The vorticity at which a superconducting ring nucleates in a uniform field

The linearized Ginzburg–Landau operator H = (−i∇ − A)² − 6r² acts on the continuum ring 2/3 < r < 1, with ∂ψ/∂r = 0 at r = 2/3 and ∂ψ/∂r = 0 at r = 1. The field is B = 14, in the hole too, plus a line of 0.5 flux quanta at the centre, so A_φ = 0.5/r + 7r. Which angular factor e^(imφ) has the lowest level E, and what is E?

Bounds, including those on the potential, are rounded outwards (lower ones down, upper ones up). Gaps come from the printed numbers.

The enclosed flux is Φ = 0.5 + 7r² quanta, and sector m has the potential (m − Φ)²/r² − 6r². Since 65/18 ≤ Φ ≤ 7.5, any m < 3 or m > 8 has a higher potential everywhere than the nearer of those two, and can't be lowest. Put r = 2/3 + (1/3)x and call the radial function f(x). For f > 0 obeying the boundary conditions, a sector's lowest level lies within the range of Hf/f (Barta). When its numerator and denominator are expanded in x^j(1 − x)^(n − j), with n the larger degree, Hf/f is a weighted mean of the ratios of their coefficients. Numerical solutions suggest separating the sectors at −2.1.

The potential alone exceeds −1.9 for m = 3.

m = 5: Hf = [−(1296 + 1296x + 324x²)f″ − (648 + 324x)f′ + (241 − 3568x + 1860x² + 1376x³ + 172x⁴)f]/(144 + 144x + 36x²), with f′(1) = 0 and f′(0) = 0.
  f = 14 + 3x² − 7x³ + 5x⁴ − x⁵, f′ = 6x − 21x² + 20x³ − 5x⁴,
  Hf/f = (−4402 − 7184x + 13155x² − 37515x³ + 37409x⁴ − 18873x⁵ + 3752x⁶ + 3816x⁷ − 516x⁸ − 172x⁹)/(2016 + 2016x + 936x² − 576x³ − 180x⁴ + 324x⁵ + 36x⁶ − 36x⁷).
The ratios are −4402/2016 ≈ −2.18, −46802/20160 ≈ −2.32, −202789/89640 ≈ −2.26, −516350/231768 ≈ −2.23, −868382/382932 ≈ −2.27, −991660/418680 ≈ −2.37, −759597/303012 ≈ −2.51, −370170/140256 ≈ −2.64, −100170/37800 ≈ −2.65, −10530/4536 ≈ −2.32, all below −2.1.

m = 4: Hf = [−(1296 + 1296x + 324x²)f″ − (648 + 324x)f′ − (335 + 1552x − 2364x² − 1376x³ − 172x⁴)f]/(144 + 144x + 36x²).
  f = 8 − 3x² + 2x³, f′ = −6x + 6x²,
  Hf/f = (5096 − 16304x + 4365x² + 9162x³ − 8820x⁴ + 600x⁵ + 2236x⁶ + 344x⁷)/(1152 + 1152x − 144x² − 144x³ + 180x⁴ + 72x⁵).
The ratios are 5096/1152 ≈ 4.42, 19368/9216 ≈ 2.10, 13557/30960 ≈ 0.44, −35213/56736 ≈ −0.62, −76242/61524 ≈ −1.24, −64782/39780 ≈ −1.63, −26703/14364 ≈ −1.86, −3321/2268 ≈ −1.46, all above −2.1.

m = 6: Hf = [−(1296 + 1296x + 324x²)f″ − (648 + 324x)f′ + (1465 − 5584x + 1356x² + 1376x³ + 172x⁴)f]/(144 + 144x + 36x²).
  f = 26 + 17x² − 24x³ + 12x⁴ − 2x⁵, f′ = 34x − 72x² + 48x³ − 10x⁴,
  Hf/f = (−5974 − 24656x + 84785x² − 190216x³ + 175232x⁴ − 62890x⁵ − 2660x⁶ + 9672x⁷ − 688x⁸ − 344x⁹)/(3744 + 3744x + 3384x² − 1008x³ − 1116x⁴ + 576x⁵ + 144x⁶ − 72x⁷).
The ratios are −5974/3744 ≈ −1.596, −78422/37440 ≈ −2.095, −327527/168120 ≈ −1.948, −788905/442008 ≈ −1.785, −1319039/745308 ≈ −1.770, −1551139/832140 ≈ −1.864, −1221297/613728 ≈ −1.990, −601515/288216 ≈ −2.087, −163539/78300 ≈ −2.089, −17739/9396 ≈ −1.888, all above −2.1.

m = 7: Hf = [−(1296 + 1296x + 324x²)f″ − (648 + 324x)f′ + (3337 − 7600x + 852x² + 1376x³ + 172x⁴)f]/(144 + 144x + 36x²).
  f = 7 + 8x² − 8x³ + 2x⁴, f′ = 16x − 24x² + 8x³,
  Hf/f = (2623 − 22096x + 68948x² − 90824x³ + 65126x⁴ − 11008x⁵ − 7928x⁶ + 1376x⁷ + 344x⁸)/(1008 + 1008x + 1404x² − 576x⁴ + 72x⁶).
The ratios are 2623/1008 ≈ 2.60, −1112/9072 ≈ −0.12, −12280/36684 ≈ −0.33, 5736/86040 ≈ 0.07, 55476/126324 ≈ 0.44, 93744/117504 ≈ 0.80, 85212/67068 ≈ 1.27, 38880/21384 ≈ 1.82, 6561/2916 ≈ 2.25, all above −2.1.

m = 8: Hf = [−(1296 + 1296x + 324x²)f″ − (648 + 324x)f′ + (5857 − 9616x + 348x² + 1376x³ + 172x⁴)f]/(144 + 144x + 36x²).
  f = 3 + 6x² − 4x³, f′ = 12x − 12x²,
  Hf/f = (2019 − 21072x + 67290x² − 65332x³ + 41068x⁴ + 6864x⁵ − 4472x⁶ − 688x⁷)/(432 + 432x + 972x² + 288x³ − 360x⁴ − 144x⁵).
The ratios are 2019/432 ≈ 4.67, −6939/3456 ≈ −2.01, −16743/12636 ≈ −1.33, 25703/26748 ≈ 0.96, 101865/34272 ≈ 2.97, 137295/25776 ≈ 5.33, 95283/10260 ≈ 9.29, 25677/1620 ≈ 15.85, all above −2.1.

So the ground state has m = 5. Polynomials fitted to flatten Hf/f about the numerical energies, checked exactly, for it and for m = 6, which lies about 0.465 higher:
degree | E ≥ | E ≤ | m = 6 level ≥ | ≤ | E's gap/splitting | seconds
3 | −4.1 | 1.3 | −4.4 | 3.0 | 12 | 0.01
4 | −2.76 | −2.00 | −2.40 | −1.41 | 1.6 | 0.02
6 | −2.400 | −2.382 | −1.957 | −1.894 | 0.039 | 0.01
8 | −2.39202 | −2.39102 | −1.9276 | −1.9251 | 0.0022 | 0.02
11 | −2.3915286 | −2.3915250 | −1.926361 | −1.926349 | 7.7e-6 | 0.04

The candidate sectors' lowest levels are about 4.931 (m = 3), −0.145 (m = 4), −2.3915 (m = 5), −1.9264 (m = 6), 1.114 (m = 7) and 6.588 (m = 8). The commutator bound H ≥ B − 6r² would claim 8, which is false here: it omits a boundary term.

The lowest sector as B is scaled, with the flux line fixed:
factor | m | lower | upper
0.3 | 2 | −4.1756 | −4.1755
0.55 | 3 | −3.7614 | −3.7613
0.85 | 5 | −2.8138 | −2.8137
1 | 5 | −2.3916 | −2.3915
1.1 | 6 | −2.1037 | −2.1036